A ladder of bounds on the lowest ¹Σ⁺, ³Σ⁺ and ³Π levels of BLi⁶⁺ at R = 0.25 bohr

Two electrons move in the continuum around fixed nuclei: B and Li are a distance R apart, where R = 0.25. In atomic units Ĥ = h₁ + h₂ + 1/r₁₂, with h = −∇²/2 − 5/r_B − 3/r_Li. Energies omit the nuclear repulsion, 15/0.25 = 60. The point group is C∞v, of whose rotations about the z axis only multiples of 45° are used to sort the states. In each of the sectors ¹Σ⁺ (totally symmetric), ³Σ⁺ and ³Π (transforming like x), the levels are E₀ ≤ E₁ ≤ …, with each multiplet counted once. Enclose E₀.

Bounds are rounded outwards (lower ones and ρ down, upper ones up). Percentage gaps come from the printed numbers.

The simplest bound unites the centres. With the hydrogen-like g_A = −∇²/2 − 8/r_A, h = (5/8)g_B + (3/8)g_Li, so dropping the repulsion and filling each g's shells gives at least −64 for singlets (1s²) and −40 for triplets (1s 2s). The states of h below −1.7 are counted by the eigenvalues above 1 of its Birman–Schwinger kernel. Expanding that in 1300 Sturmians, with a bound on the rest, shows that eigenvalue number 31 is at most 0.889, so there are only 30: 10×σ + 6×π + 3×δ + φ. Gaussian orbitals |i⟩ approximate those, and 5×σ + 3×π + δ more allow for correlation. Bounds on their residuals prove h ≥ Σ eᵢ|i⟩⟨i| − 1.7(1 − P), where P projects on all 43. These are the main ones used below, with their radius about the centre of charge, their mean inverse distance from each kind of centre (which shows where they sit) and their e:

orbital | √⟨r²⟩ | ⟨1/r_B⟩ | ⟨1/r_Li⟩ | e
1σ | 0.285 | 5.51 | 4.35 | −23.812
2σ | 0.613 | 2.36 | 2.56 | −8.938
1π | 0.723 | 1.84 | 1.79 | −7.612
3σ | 0.941 | 1.64 | 1.47 | −6.853
4σ | 1.6 | 0.98 | 1.03 | −3.805
5σ | 1.4 | 0.91 | 0.92 | −3.601
2π | 1.4 | 0.90 | 0.90 | −3.576
3π | 1.7 | 0.84 | 0.83 | −3.441
4π | 2.8 | 0.50 | 0.50 | −2.009

¹Σ⁺ has 15·16/2 (σ⊗σ) + 9·10/2 (π⊗π) + 4·5/2 (δ⊗δ) + 1·2/2 (φ⊗φ) = 176 configurations. ³Σ⁺ has 15·14/2 (σ⊗σ) + 9·8/2 (π⊗π) + 4·3/2 (δ⊗δ) = 147 configurations. ³Π has 15·9 (σ⊗π) + 9·4 (π⊗δ) + 4·1 (δ⊗φ) = 175 configurations. Without repulsion a configuration has its bare energy, the sum of its e. A state with an electron outside P is only known to lie above −23.812 − 1.7 = −25.512, a ceiling on every bound from these orbitals. Bazley's projection restores part of the repulsion: by Cauchy–Schwarz, 1/r₁₂ is at least the operator that is (Q r₁₂ Q)⁻¹ on a set Q of configurations and 0 elsewhere, so that replacement lowers every level.

Alone in Q, a configuration is lifted by 1/⟨r₁₂⟩, which is less than its true ⟨1/r₁₂⟩, while the others stay at their bare energies. The lowest few are:

sector | configuration | bare | ⟨r₁₂⟩ | bare + 1/⟨r₁₂⟩ | ⟨1/r₁₂⟩
¹Σ⁺ | (1σ)² | −23.812 − 23.812 = −47.624 | 0.3624 | −44.86 | 3.69
¹Σ⁺ | 1σ 2σ | −23.812 − 8.938 = −32.750 | 0.5699 | −31.00 | 2.44
¹Σ⁺ | 1σ 3σ | −23.812 − 6.853 = −30.665 | 0.9030 | −29.56 | 1.55
¹Σ⁺ | 1σ 4σ | −23.812 − 3.805 = −27.617 | 1.481 | −26.94 | 0.977
³Σ⁺ | 1σ 2σ | −23.812 − 8.938 = −32.750 | 0.6624 | −31.24 | 1.80
³Σ⁺ | 1σ 3σ | −23.812 − 6.853 = −30.665 | 0.9189 | −29.58 | 1.27
³Σ⁺ | 1σ 4σ | −23.812 − 3.805 = −27.617 | 1.492 | −26.95 | 0.852
³Σ⁺ | 1σ 5σ | −23.812 − 3.601 = −27.413 | 1.317 | −26.65 | 0.899
³Π | 1σ 1π | −23.812 − 7.612 = −31.424 | 0.7411 | −30.07 | 1.61
³Π | 1σ 2π | −23.812 − 3.576 = −27.388 | 1.329 | −26.64 | 0.889
³Π | 1σ 3π | −23.812 − 3.441 = −27.253 | 1.645 | −26.65 | 0.781
³Π | 1σ 4π | −23.812 − 2.009 = −25.821 | 2.628 | −25.44 | 0.499

With Q made of all configurations of the lowest orbitals (23 s in all), each sector's first two levels are bounded as follows:

orbitals | size of Q in ¹Σ⁺ | E₀ ≥ | E₁ ≥ | size of Q in ³Σ⁺ | E₀ ≥ | E₁ ≥ | size of Q in ³Π | E₀ ≥ | E₁ ≥
1 | 1 | −44.865 | −32.750 | 0 | −32.750 | −30.665 | 0 | −31.424 | −27.388
2 | 3 | −44.840 | −30.990 | 1 | −31.241 | −30.665 | 0 | −31.424 | −27.388
4 | 4 | −44.826 | −30.990 | 1 | −31.241 | −30.665 | 2 | −30.075 | −27.388
5 | 7 | −44.754 | −30.990 | 3 | −31.220 | −29.576 | 3 | −30.062 | −27.388
7 | 16 | −44.746 | −30.912 | 10 | −31.177 | −29.573 | 5 | −30.061 | −27.388
13 | 22 | −44.740 | −30.908 | 13 | −31.175 | −29.570 | 18 | −30.014 | −26.634
18 | 47 | −44.719 | −30.883 | 34 | −31.158 | −29.536 | 36 | −30.011 | −26.614
30 | 83 | −44.709 | −30.883 | 63 | −31.157 | −29.526 | 81 | −29.998 | −26.606
36 | 117 | −44.611 | −30.787 | 93 | −31.100 | −29.476 | 116 | −29.940 | −26.603
43 | 176 | −44.264 | −30.601 | 147 | −31.018 | −29.440 | 175 | −29.881 | −26.570

For a normalized ψ of K symmetrized correlated Gaussians, λ = ⟨Ĥ⟩ is an upper bound and r = (Ĥ − λ)ψ is the residual. If λ < ρ ≤ E₁, then (Ĥ − E₀)(Ĥ − ρ) ≥ 0, which gives Temple's E₀ ≥ λ − ‖r‖²/(ρ − λ). Even with half its kinetic energy, h is certified to stay above −39. So with T the electrons' kinetic energy and any s > 0, Ĥ + c ≥ (T + s)/2 for c = 78 + s/2. Dividing the product by Ĥ + c discounts the residual's short wavelengths, and gives the weighted bound E₀ ≥ λ − μ(ρ + c)/(ρ − λ) for a certified μ ≥ 2⟨r|(T + s)⁻¹|r⟩. Both norms are rounded up far enough to cover the rounding of λ.

¹Σ⁺ has ρ = −30.61, s = 20 and c = 88:

K | λ | ‖r‖² | μ | Temple's bound | weighted bound | seconds
4 | −43.816 | 283 | 0.519 | −65.3 | −46.072 | 0.09
8 | −43.986 | 157 | 0.155 | −55.8 | −44.652 | 0.2
16 | −44.044 | 87.2 | 0.0280 | −50.54 | −44.164 | 0.4
32 | −44.0540 | 35.4 | 0.00378 | −46.69 | −44.0702 | 1.0
64 | −44.05538 | 13.0 | 0.000251 | −45.023 | −44.05646 | 2.6
128 | −44.0554647 | 5.63 | 1.87×10⁻⁵ | −44.475 | −44.0555446 | 6.9
256 | −44.0554705 | 3.11 | 2.41×10⁻⁶ | −44.287 | −44.0554808 | 25

In the last row ρ − λ = 13.4454705, so the weighted bound subtracts 2.41×10⁻⁶·57.39/13.4454705 ≤ 0.0000103.

³Σ⁺ has ρ = −29.44, s = 20 and c = 88:

K | λ | ‖r‖² | μ | Temple's bound | weighted bound | seconds
4 | −29.348 | 182 | 0.330 | no bound | no bound | 0.07
8 | −30.652 | 182 | 0.657 | −180.9 | −62.397 | 0.2
16 | −30.934 | 122 | 0.136 | −112.6 | −36.265 | 0.4
32 | −30.987 | 56.7 | 0.0163 | −67.7 | −31.605 | 0.9
64 | −30.9937 | 22.0 | 0.00162 | −45.2 | −31.0548 | 2.5
128 | −30.99434 | 8.57 | 0.000178 | −36.51 | −31.00105 | 6.4
256 | −30.994406 | 3.35 | 2.47×10⁻⁵ | −33.15 | −30.995337 | 23

In the last row ρ − λ = 1.554406, so the weighted bound subtracts 2.47×10⁻⁵·58.56/1.554406 ≤ 0.000931.

³Π has ρ = −26.57, s = 20 and c = 88 (its Gaussians also reach ³Φ, which Bazley's bound puts above −25.512):

K | λ | ‖r‖² | μ | Temple's bound | weighted bound | seconds
4 | −29.501 | 218 | 0.741 | −103.9 | −45.032 | 0.1
8 | −29.791 | 106 | 0.133 | −62.8 | −32.328 | 0.3
16 | −29.852 | 60.2 | 0.0214 | −48.2 | −30.253 | 0.7
32 | −29.8616 | 24.2 | 0.00248 | −37.22 | −29.9079 | 1.6
64 | −29.86260 | 12.2 | 0.000413 | −33.57 | −29.87031 | 3.5
128 | −29.86272 | 4.94 | 9.12×10⁻⁵ | −31.37 | −29.86443 | 10
256 | −29.862746 | 3.87 | 2.70×10⁻⁵ | −31.04 | −29.863250 | 37

In the last row ρ − λ = 3.292746, so the weighted bound subtracts 2.70×10⁻⁵·61.43/3.292746 ≤ 0.000504.

Here are the lower bounds together. In brackets is each one's gap to the best upper bound, relative to the ionization energy (the ion's ground energy, from a separate trial function, less this level's upper bound: −23.809 + 44.055 = 20.246 for ¹Σ⁺, −23.809 + 30.994 = 7.185 for ³Σ⁺, −23.809 + 29.862 = 6.053 for ³Π).

method | ¹Σ⁺ | ³Σ⁺ | ³Π
united centres | −64 (99%) | −40 (125%) | −40 (167%)
bare | −47.624 (18%) | −32.750 (24%) | −31.424 (26%)
Bazley, one configuration | −44.865 (4.0%) | −31.241 (3.4%) | −30.075 (3.5%)
Bazley, 43 orbitals | −44.264 (1.0%) | −31.018 (0.33%) | −29.881 (0.30%)
Temple | −44.287 (1.1%) | −33.15 (30%) | −31.04 (19%)
weighted | −44.0554808 (0.000051%) | −30.995337 (0.013%) | −29.863250 (0.0083%)
E₀ ∈ | [−44.0554808, −44.0554705] | [−30.995337, −30.994406] | [−29.863250, −29.862746]

³Σ⁺ − ¹Σ⁺ is in [13.0601335, 13.0610748], and the first row whose bound on ³Σ⁺ proves that order is "united centres". ³Π − ¹Σ⁺ is in [14.1922205, 14.1927348], and the first row whose bound on ³Π proves that order is "united centres". Adding 60 for the centres puts ¹Σ⁺ above 15.944, at least 37.916 above separated ground-state B³⁺ + Li³⁺ (at most −(5 − 5/16)² ≤ −21.972, by a screened 1s² trial function). Adding 60 for the centres puts ³Σ⁺ above 29.004, at least 46.004 above separated ground-state B⁴⁺ + Li²⁺ (−25/2 − 9/2 = −17). The lowest triplet is ³Σ⁺, as the same methods give ³Π ≥ −29.863250, ³Δ ≥ −26.528 and at least −25.512 in every other sector. The last trial functions have these means, which are not bounds (Σ runs over the electrons, and equivalent centres are averaged):

state | kinetic energy | r₁₂ | 1/r₁₂ | Σ1/r_B | Σ1/r_Li
¹Σ⁺ | 31.046 | 0.385 | 3.441 | 10.597 | 8.519
³Σ⁺ | 25.601 | 0.707 | 1.696 | 7.651 | 6.678
³Π | 22.421 | 0.800 | 1.499 | 7.163 | 5.989